The scattering length of the potential r²e^(−r) + e^(−4r) in the s wave, bounded by its Born series

In the continuum in three dimensions, H = −∇² + g v(r) (ħ = 1, mass ½), with v(r) = r²e^(−r) + e^(−4r). At zero energy and ℓ = 0 the radial function R approaches 1 − a/r. How tightly do N Born terms confine a at g = −0.17 and g = 2.5, and what changes with v multiplied by e^(−r)?

Bounds are rounded outwards (lower ones down, upper ones up), as is the limit on the eigenvalues x, but coefficients in formulas go to the nearest. Percentages, except shares of μ, come from the printed numbers.

Expand r R = Σ(−g)ⁿfₙ from the free solution f₀ = r. Later orders are bounded and solve −fₙ₊₁″ = v fₙ with fₙ₊₁(0) = 0. Then a = m₀g − m₁g² + m₂g³ − …, with mₙ = fₙ₊₁(∞).

v f₀ = r³e^(−r) + r e^(−4r)
f₁ = 769/32 − (24 + 18r + 6r² + r³)e^(−r) − (1/32 + r/16)e^(−4r)
m₀ = 769/32 = 24.03125
m₁ ≈ 104.9997, m₂ ≈ 482.4659, m₃ ≈ 2228.816, m₄ ≈ 10303.37, m₅ ≈ 47634.80, m₆ ≈ 220229.2

These are moments of a positive measure μ on the eigenvalues x of the Birman–Schwinger kernel K = √v (−∇²)⁻¹ √v, and a = ∫ g dμ/(1 + gx). Here Tr K = 97/16 = 6.0625 and Tr K² = 6999537/320000 ≈ 21.874, which exceeds each x², so 0 < x < 1/0.21. For g > −0.21, Jensen's inequality for dμ shows that (769g/32)/(1 + 4.36930g) is below a for repulsion and above it for attraction. For x dμ it gives a ≤ 769g/32 − 105.000g²/(1 + 4.59493g). For (1 − 0.21x)dμ, whose mean is (m₁ − 0.21m₂)/(m₀ − 0.21m₁) ≈ 1.85827, it gives a ≥ 3.24933g/(1 + 1.85827g) + 20.7819g/(1 + 100g/21). With m₀m₂ − m₁² ≈ 569.33, m₀m₃ − m₁m₂ ≈ 2902.5 and m₁m₃ − m₂² ≈ 1251.6, the two-point Gauss rule sharpens the first formula to (769g/32 + 17.5136g²)/(1 + 5.09808g + 2.19842g²). Decimals are shown rounded, while these formulas, the Born sums and the bounds use unrounded ones. The tables use such rules for N moments, fixing nodes at the ends of the range as needed (Radau, Lobatto), and gaps are relative to a as found by direct integration.

At g = −0.17 the sector has no bound state, since 0.17 < 0.21:
N | Born sum | lower | upper | gap
1 | −4.085 | −21.5 | −4.0 | 96%
2 | −7.120 | −20.1 | −15.8 | 24%
3 | −9.490 | −19.4 | −17.95 | 8.0%
4 | −11.35 | −18.67 | −18.1812 | 2.7%
5 | −12.81 | −18.207 | −18.18628 | 0.11%
6 | −13.96 | −18.18710 | −18.1864411 | 0.0036%
Direct integration (uncertified) gives −18.1864430, so the four-term sum misses by 38% and the Gauss rule by 0.029%.

At g = 2.5 the series diverges, its radius being below m₀/m₁ ≈ 0.2289:
N | Born sum | lower | upper | gap
1 | 60.08 | 4.65 | 60.1 | 882%
2 | −596.2 | 5.03 | 9.23 | 67%
3 | 6942 | 5.46 | 7.53 | 33%
4 | −80120 | 6.16 | 7.26 | 18%
5 | 926100 | 6.18 | 6.323 | 2.3%
6 | −1.070×10⁷ | 6.2794 | 6.319 | 0.63%
7 | 1.237×10⁸ | 6.2798 | 6.28406 | 0.068%
Direct integration (uncertified) gives 6.28335, so the upper bound has 89% of the slack at N = 4.

With v multiplied by e^(−r):
v f₀ = r³e^(−2r) + r e^(−5r)
f₁ = 383/500 − (3/4 + 9r/8 + 3r²/4 + r³/4)e^(−2r) − (2/125 + r/25)e^(−5r)
m₀ = 383/500 = 0.766
m₁ ≈ 0.2165515, m₂ ≈ 0.06462128, m₃ ≈ 0.01940487
Now Tr K = 83/200 = 0.415, so 0 < x < 1/2.4. For g > −2.4, 0.614065g/(1 + 0.249559g) + 0.151935g/(1 + 5g/12) ≤ a ≤ 383g/500 − 0.216551g²/(1 + 0.298411g). At g = −0.17 that is −0.1368141 ≤ a ≤ −0.13681278, around the integrated −0.1368129025, a gap of 0.00096% instead of 8.0%. The Gauss rule (383g/500 + 0.0393252g²)/(1 + 0.334043g + 0.0100733g²) gives a ≤ −0.1368129022. Numerically, the largest x is 1/3.327 instead of 1/0.2163, and its share of μ 93% instead of 94%.